Twelve spin-½ electrons on Haldane's sphere at 2l = 9 with Coulomb repulsion in graphene's n = 1 level, total spin 0

N = 12 spin-½ electrons share the 10 orbitals of one Landau level on a sphere, a finite shell with l = 9/2. That is one flux quantum above the value 2l = (3/4) N − 1 of the singlet ν = 4/3 state. With n_m the number of pairs of angular momentum 2l − m (spin triplets for odd m, singlets otherwise), and Haldane's pseudopotentials V_m as coefficients,
H = 0.836 n₀ + 0.6134 n₁ + 0.4868 n₂ + 0.3892 n₃ + 0.3446 n₄ + 0.3178 n₅ + 0.3004 n₆ + 0.2892 n₇ + 0.2824 n₈ + 0.2792 n₉.
These are the rounded values for 1/r (in units of e²/εℓ) in graphene's n = 1 level (equal parts of n = 0 and n = 1), with r the chord in magnetic lengths ℓ and radius √4. There is no neutralizing background. Bound the lowest energy E with total spin S = 0.

Bounds are rounded outwards (lower ones down, upper ones up), and the certificate's constant down. Gaps come from the printed numbers.

The 10 numbers n_m ≥ 0 sum to 66, of which S(S + 1)/2 + 3N(N − 2)/8 = 45 are triplets. Spread evenly over the pair states they give 31.499, the mean energy of all 13,860 states with S = S_z = 0. The best S = 0 vector in 2,592 occupation states (0.6 s) gives E ≤ 30.248. Gaps to the upper bound are given as shares of the 1.251 gained below that mean.

Minimizing ⟨H⟩ over mean n_m, under conditions that every state obeys, bounds E from below. The rank-k density multipole has the square G_k = 12 + 2 Σ R_k(m) n_m ≥ 0, where the 6j symbol in R_k(m) = 10(−1)^m{9/2 9/2 9−m; 9/2 9/2 k} makes it a polynomial in x = (9 − m)(10 − m)/49.5 − 1: R₁ = x, R₂ = (99 x² + 2 x − 33)/64. The spin density gives G′_k = 36 + 2 (Σ_triplet − 3 Σ_singlet) R_k n_m ≥ 0. The eight holes form h_m = n_m − (1/5) w_m ≥ 0 pairs in a channel of w_m states, so n₀ ≥ 19/5, n₁ ≥ 51/5, n₂ ≥ 3 and so on.
With G₁ alone, the minimum 27.211 has n₂ = 225/13, n₃ = 45 and n₄ = 48/13, where R₁ ≈ 0.131, −0.152, −0.394 and G₁ = 0.
With G₁ and G₂ alone, the minimum 29.832 has n₁ = 778/35, n₂ = 433/63, n₃ = 797/35 and n₈ = 890/63, where R₂ ≈ −0.182, −0.485, −0.485, 0.879 and G₁ = G₂ = 0.
With G₁, …, G₃ alone, the minimum 29.981 has n₀ ≈ 5.57, n₁ ≈ 14.20, n₃ ≈ 30.80, n₄ ≈ 4.36 and n₈ ≈ 11.08, where R₃ ≈ 0.294, −0.490, 0.186, 0.451, −0.758 and G₁ = G₂ = G₃ = 0.
With G₁, …, G₅ alone, the minimum 30.014 has n₀ ≈ 4.80, n₁ = 15.66, n₂ ≈ 1.31, n₃ = 29.34, n₆ ≈ 7.54 and n₈ ≈ 7.35, where R₅ ≈ 0.042, −0.238, 0.438, −0.121, 0.451, −0.394 and G₁ = G₂ = G₃ = G₅ = 0.
Each row gives the bound, and the multipole that its minimum violates most (relative to its constant term), both from unrounded n_m.
conditions | E ≥ | gap | worst multipole | time
G_k, k ≤ 1 | 27.211 | 243% | G₂ = −51 | 1 ms
G_k, k ≤ 2 | 29.832 | 33% | G₃ = −26 | 1 ms
G_k, k ≤ 3 | 29.981 | 21% | G′₂ = −68 | 2 ms
G_k, k ≤ 4 | 29.981 | 21% | G′₂ = −68 | 2 ms
G_k, k ≤ 5 | 30.014 | 19% | G′₂ = −65 | 2 ms
G_k, k ≤ 6 | 30.073 | 14% | G₇ = −19 | 3 ms
G_k, k ≤ 8 | 30.092 | 12% | G′₂ = −21 | 3 ms
all G_k, G′_k | 30.095 | 12% | all ≥ 0 | 7 ms
+ holes | 30.108 | 11% | all ≥ 0 | 9 ms
Onsager's choice, subtracting the potential's own multipole expansion, gives 30.085 (gap 13%).

A rounded certificate for the full linear program subtracts
0.1614 G₁ + 0.0604 G₂ + 0.006 G₃ + 0.0023 G₅ + 0.0009 G′₂ + 0.0036 h₀ + 0.0076 h₅ + 0.0002 h₉ − 0.0056 (triplets − 45)
from H, leaving the constant −2.99076 and pair energies ≥ 0.50137. So E ≥ 66·0.50137 − 2.99076 ≥ 30.099. The best trial state's excess of 0.149 over that sits, by unrounded values, in G₂ (34%), G′₂ (21%), h₅ (18%), G₃ (12%) and G₅ (10%), with the other 5% in smaller terms. The unrounded certificate, which isn't printed, proves the stronger 30.108.

For cubic O, O†O + OO† has no three-body part, so it constrains the n_m too. Its positivity for O = a†a†a† (T1: 22 blocks up to 3×3, 50 ms) gives 30.128 (gap 9.6%). Adding O = a†a†a (T2: 27 blocks up to 10×10, 0.1 s) gives 30.190 (gap 4.6%). In all, 30.190 ≤ E ≤ 30.248, with the lower bound from the run with T2, whose own certificate isn't printed.

The mean n_m at each optimum, and the structure factor from all the unrounded n_m (uncertified):
m | x | spread evenly | linear program | + T1, T2 | best trial
0 | 0.82 | 7.25 | 3.80 | 3.80 | 3.96
1 | 0.45 | 17.00 | 17.62 | 17.98 | 17.63
2 | 0.13 | 5.73 | 5.12 | 6.33 | 7.57
3 | −0.15 | 13.00 | 17.96 | 14.16 | 12.07
4 | −0.39 | 4.20 | 4.97 | 5.27 | 5.59
5 | −0.60 | 9.00 | 5.40 | 7.58 | 8.86
6 | −0.76 | 2.67 | 2.64 | 3.72 | 2.88
7 | −0.88 | 5.00 | 3.42 | 4.32 | 5.33
8 | −0.96 | 1.15 | 4.46 | 1.88 | 1.00
9 | −1.00 | 1.00 | 0.60 | 0.95 | 1.11
G_k/12 for k = 1, …, 9, linear program: 0, 0, 0, 1.16, 0, 0.02, 0.46, 0.43, 1.22.
+ T1, T2: 0.00, 0.03, 0.20, 0.53, 0.37, 0.38, 0.50, 0.66, 0.74.
Best trial: 0.00, 0.07, 0.24, 0.39, 0.52, 0.63, 0.66, 0.61, 0.44.

The same conditions, spin by spin:
S | E ≥ | E ≤
0 | 30.190 | 30.248
1 | 30.186 | 30.266
2 | 30.180 | 30.273
3 | 30.170 | 30.315
4 | 30.165 | 30.352
No spin is excluded for the ground state. A Zeeman term −B S_z forces S = 4 when B > 0.182.